Density-matrix bounds for SiBr as its bond stretches, (11e, 8o)

The bond length is set to r = 1.9, 2.24, 2.7, 3.2, 3.8 and 4.5 Å. At each point H is the Coulomb Hamiltonian of 11 electrons in the 8 natural orbitals of a ²B₂ CASSCF/cc-pVDZ solution, with 19 inner orbitals (10 a₁, 1 a₂, 4 b₁, 4 b₂) kept full. This finite model is defined by its integrals in double precision, and its lower bounds say nothing about the continuum.

Orbitals at 2.24 Å (C2v labels; main atomic weights):
1 (a₁): Br 4sσ
2 (b₂), 3 (b₁): Br 4pπ
4 (a₁): σ; Br 4p 68%, Si 3s 18%
5 (a₁): σ on Si; Si 3s 74%, Si 3p 19%
6 (b₂), 7 (b₁): Si 3pπ
8 (a₁): σ*; Si 3p 54%, Br 4p 23%, non-valence 14%

E(r) is H's lowest doublet eigenvalue, in millihartree (mEh) from −2861.302 hartree. The correlation energy will mean its depth below Φ, the high-spin determinant of these orbitals with most weight in that state. How do the lower bounds hold up along this path, and what do they prove about its shape?

Energy bounds are rounded outwards (lower ones down, upper ones up). The gaps and percentages that follow come from the printed numbers.

⟨H⟩ is linear in the one- and two-electron density matrices (the moments), so its minimum under conditions that every state obeys is a lower bound, here certified in interval arithmetic. The minimizing moments are called the optimum. With annihilators a, occupations n = a†a and their total N, ⟨B†B⟩ ≥ 0 for any linear combination B of monomials aa (D), a†a† (Q) or a†a (G). For aaa (T1) or a†aa (T2), the three-electron terms cancel in ⟨B†B + BB†⟩ ≥ 0. With S_z = S = 1/2, the sum rules are ⟨X(N↑ − 6)⟩ = ⟨X(N↓ − 5)⟩ = ⟨XS₊⟩ = 0 for X = 1 or a†a.

Full CI gives the trial state Ψ (²B₂), which is numerically exact, so the gaps below are the lower bounds' own slack.
r | natural occupations | weight of Φ | correlation energy | E ≤
1.9 Å | 2.00 2.00 1.99 1.99 1.95 1.00 0.06 0.01 | 0.96 | 31.0 | 26.386
2.24 Å | 2.00 2.00 1.99 1.98 1.94 1.00 0.06 0.03 | 0.96 | 33.8 | −34.041
2.7 Å | 2.00 2.00 1.99 1.97 1.94 1.00 0.06 0.05 | 0.94 | 38.0 | −12.446
3.2 Å | 2.00 2.00 1.99 1.96 1.88 1.00 0.12 0.06 | 0.91 | 45.5 | 29.093
3.8 Å | 2.00 2.00 1.99 1.96 1.62 1.00 0.38 0.05 | 0.75 | 73.6 | 63.151
4.5 Å | 2.00 2.00 2.00 1.96 1.23 1.00 0.76 0.04 | 0.50 | 126 | 74.780
At 4.5 Å, Φ is a poor reference. It may lie well above the Hartree–Fock determinant, which would make the relative gaps there look smaller.

Lower bounds, with each gap as a share of the correlation energy:
r | DQ | DQG | DQG+T1 | DQG+T1+T2
1.9 Å | −23.9 (162%) | 24.30 (6.7%) | 25.246 (3.7%) | 26.344 (0.14%)
2.24 Å | −94.5 (179%) | −36.66 (7.7%) | −35.276 (3.7%) | −34.093 (0.15%)
2.7 Å | −84.1 (189%) | −15.59 (8.3%) | −13.786 (3.5%) | −12.488 (0.11%)
3.2 Å | −59.7 (195%) | 25.94 (6.9%) | 27.656 (3.2%) | 29.061 (0.070%)
3.8 Å | −49.7 (153%) | 60.43 (3.7%) | 62.209 (1.3%) | 63.134 (0.023%)
4.5 Å | −46.9 (97%) | 72.05 (2.2%) | 74.503 (0.22%) | 74.776 (0.0032%)
mean seconds | 0.4 | 0.6 | 1.0 | 7.7

Next is the DQG optimum, uncertified. An eigenvalue is the least value of a condition's mean square over B with coefficients of norm 1 (– if above −10⁻⁵).
r | DQG gap | largest difference from Ψ's occupations | T1 eigenvalue | T2 eigenvalue | gap closed by T1
1.9 Å | 2.086 | 0.0045 | −0.0024 | −0.0039 | 45%
2.24 Å | 2.619 | 0.0072 | −0.0041 | −0.0065 | 53%
2.7 Å | 3.144 | 0.013 | −0.0080 | −0.011 | 57%
3.2 Å | 3.153 | 0.021 | −0.010 | −0.014 | 54%
3.8 Å | 2.721 | 0.025 | −0.013 | −0.020 | 65%
4.5 Å | 2.73 | 0.017 | −0.019 | −0.025 | 90%

At 2.24 Å, Ψ has the leading weights |22222100⟩ 0.956, |22220120⟩ 0.023, |22202102⟩ 0.0050 (digits are occupations of that point's natural orbitals, in order). The DQG optimum violates T2, for example on orbitals 2 [Br 4pπ], 4 [σ], 5 [σ on Si], 6 [Si 3pπ] and 8 [σ*]. Take B₁ = a†₂↓a₅↑a₄↑ and B₂ = a†₆↓a₈↑a₄↑ (braces are anticommutators).
rounded mean of | Ψ | DQG
{B₁†, B₁} = (1−n₂↓)n₄↑n₅↑ + n₂↓(1−n₄↑)(1−n₅↑) = n₂↓ − n₂↓n₄↑ − n₂↓n₅↑ + n₄↑n₅↑ | 0.0023 | 0.0043
{B₂†, B₂} = n₄↑(1−n₆↓)n₈↑ + (1−n₄↑)n₆↓(1−n₈↑) | 0.0038 | 0.0011
{B₁†, B₂} = [n₄↑ + (1−n₄↑)]a†₅↑a†₆↓a₈↑a₂↓ = a†₅↑a†₆↓a₈↑a₂↓ | −0.0023 | −0.0037
In the last column the cross term's size exceeds the Cauchy–Schwarz limit √(0.0043×0.0011) = 0.0022. For B = B₁ + B₂, ⟨B†B + BB†⟩ = 0.0043 + 0.0011 − 2×0.0037 = −0.0020, against 0.0015 in Ψ. Alone, this 2×2 block gives E ≥ −36.64, closing 0.8% of the gap.

That optimum also violates T1, for example on orbitals 4 [σ], 5 [σ on Si] and 8 [σ*]. For B = a₈↓a₅↓a₄↓, {B†, B} = n₄↓n₅↓n₈↓ + (1−n₄↓)(1−n₅↓)(1−n₈↓) = 1 − n₄↓ − n₅↓ − n₈↓ + n₄↓n₅↓ + n₄↓n₈↓ + n₅↓n₈↓ has the mean 0.0007 in Ψ, but −0.0010 in that optimum. Alone, this inequality gains next to nothing.

At 3.2 Å, where the DQG gap is largest in mEh, Ψ has the leading weights |22222100⟩ 0.907, |22220120⟩ 0.041, |22202102⟩ 0.014. The DQG optimum violates T1, for example on orbitals 4 [Si 3sσ], 5 [σ], 7 [σ*] and 8 [Si 3pπ]. Take B₁ = a₅↓a₄↓a₄↑, B₂ = a₇↓a₇↑a₅↓ and B₃ = a₈↓a₈↑a₄↓, with {B₂†, B₃} = 0.
rounded mean of | Ψ | DQG
{B₁†, B₁} = n₄↑n₄↓n₅↓ + (1−n₄↑)(1−n₄↓)(1−n₅↓) = 1 − n₄↑ − n₄↓ − n₅↓ + n₄↑n₄↓ + n₄↑n₅↓ + n₄↓n₅↓ | 0.919 | 0.932
{B₂†, B₂} = n₅↓n₇↑n₇↓ + (1−n₅↓)(1−n₇↑)(1−n₇↓) | 0.007 | 0.007
{B₃†, B₃} = n₄↓n₈↑n₈↓ + (1−n₄↓)(1−n₈↑)(1−n₈↓) | 0.007 | 0.004
{B₁†, B₂} = [n₅↓ + (1−n₅↓)]a†₄↑a†₄↓a₇↓a₇↑ = a†₄↑a†₄↓a₇↓a₇↑ | −0.053 | −0.085
{B₁†, B₃} = −[n₄↓ + (1−n₄↓)]a†₄↑a†₅↓a₈↓a₈↑ = −a†₄↑a†₅↓a₈↓a₈↑ | −0.047 | −0.054
For B = B₁ + 6B₂ + 5B₃, the last column gives ⟨B†B + BB†⟩ = 0.932 + 36×0.007 + 25×0.004 − 12×0.085 − 10×0.054 = −0.276, against 0.240 in Ψ. Alone, this 3×3 block gives E ≥ 26.09, closing 4.8% of the gap.

That optimum also violates T2, for example on orbitals 5 [σ], 6 [Si 3pπ] and 7 [σ*]. Take B₁ = a†₆↑a₇↓a₆↓ and B₂ = a†₇↑a₇↓a₅↓.
rounded mean of | Ψ | DQG
{B₁†, B₁} = (1−n₆↑)n₆↓n₇↓ + n₆↑(1−n₆↓)(1−n₇↓) = n₆↑ − n₆↑n₆↓ − n₆↑n₇↓ + n₆↓n₇↓ | 0.9354 | 0.9313
{B₂†, B₂} = n₅↓(1−n₇↑)n₇↓ + (1−n₅↓)n₇↑(1−n₇↓) | 0.0067 | 0.0033
{B₁†, B₂} = −[n₇↓ + (1−n₇↓)]a†₆↓a†₇↑a₆↑a₅↓ = −a†₆↓a†₇↑a₆↑a₅↓ | 0.0769 | 0.0811
In the last column the cross term's size exceeds the Cauchy–Schwarz limit √(0.9313×0.0033) = 0.0554. For B = B₁ − 8B₂, ⟨B†B + BB†⟩ = 0.9313 + 64×0.0033 − 16×0.0811 = −0.1551, against 0.1338 in Ψ. Alone, this 2×2 block gives E ≥ 25.98, closing 1.3% of the gap.

At 4.5 Å, Ψ has the leading weights |22222100⟩ 0.502, |22220120⟩ 0.271, |22221110⟩ 0.204. The DQG optimum violates T1, for example on orbitals 4 [Si 3sσ], 5 [σ], 7 [σ*] and 8 [Si 3pπ]. Take B₁ = a₈↓a₅↓a₄↑ and B₂ = a₈↓a₇↑a₄↓.
rounded mean of | Ψ | DQG
{B₁†, B₁} = n₄↑n₅↓n₈↓ + (1−n₄↑)(1−n₅↓)(1−n₈↓) = 1 − n₄↑ − n₅↓ − n₈↓ + n₄↑n₅↓ + n₄↑n₈↓ + n₅↓n₈↓ | 0.001 | 0.010
{B₂†, B₂} = n₄↓n₇↑n₈↓ + (1−n₄↓)(1−n₇↑)(1−n₈↓) | 0.000 | 0.000
{B₁†, B₂} = [n₈↓ + (1−n₈↓)]a†₄↑a†₅↓a₇↑a₄↓ = a†₄↑a†₅↓a₇↑a₄↓ | 0.000 | 0.016
In the last column B₂ has a mean square of about zero, which by Cauchy–Schwarz leaves no room for such a cross term. For B = B₁ − B₂, ⟨B†B + BB†⟩ = 0.010 + 0.000 − 2×0.016 = −0.022, against 0.001 in Ψ. Alone, this 2×2 block, the better of two tried, gives E ≥ 72.63, closing 21% of the gap.

One point's lower bound and another's upper bound enclose E(4.5 Å) − E(2.24 Å), which the trial energies put at 108.821.
conditions | at least | at most | width over that
DQG | 72.05 − (−34.041) = 106.091 | 74.780 − (−36.66) = 111.44 | 4.9%
DQG+T1 | 74.503 − (−34.041) = 108.544 | 74.780 − (−35.276) = 110.056 | 1.4%
DQG+T1+T2 | 74.776 − (−34.041) = 108.817 | 74.780 − (−34.093) = 108.873 | 0.051%
DQG proves that 2.24 Å is the lowest of these points in this orbital space, whereas DQ cannot rule out 2.7 Å, 3.2 Å, 3.8 Å or 4.5 Å.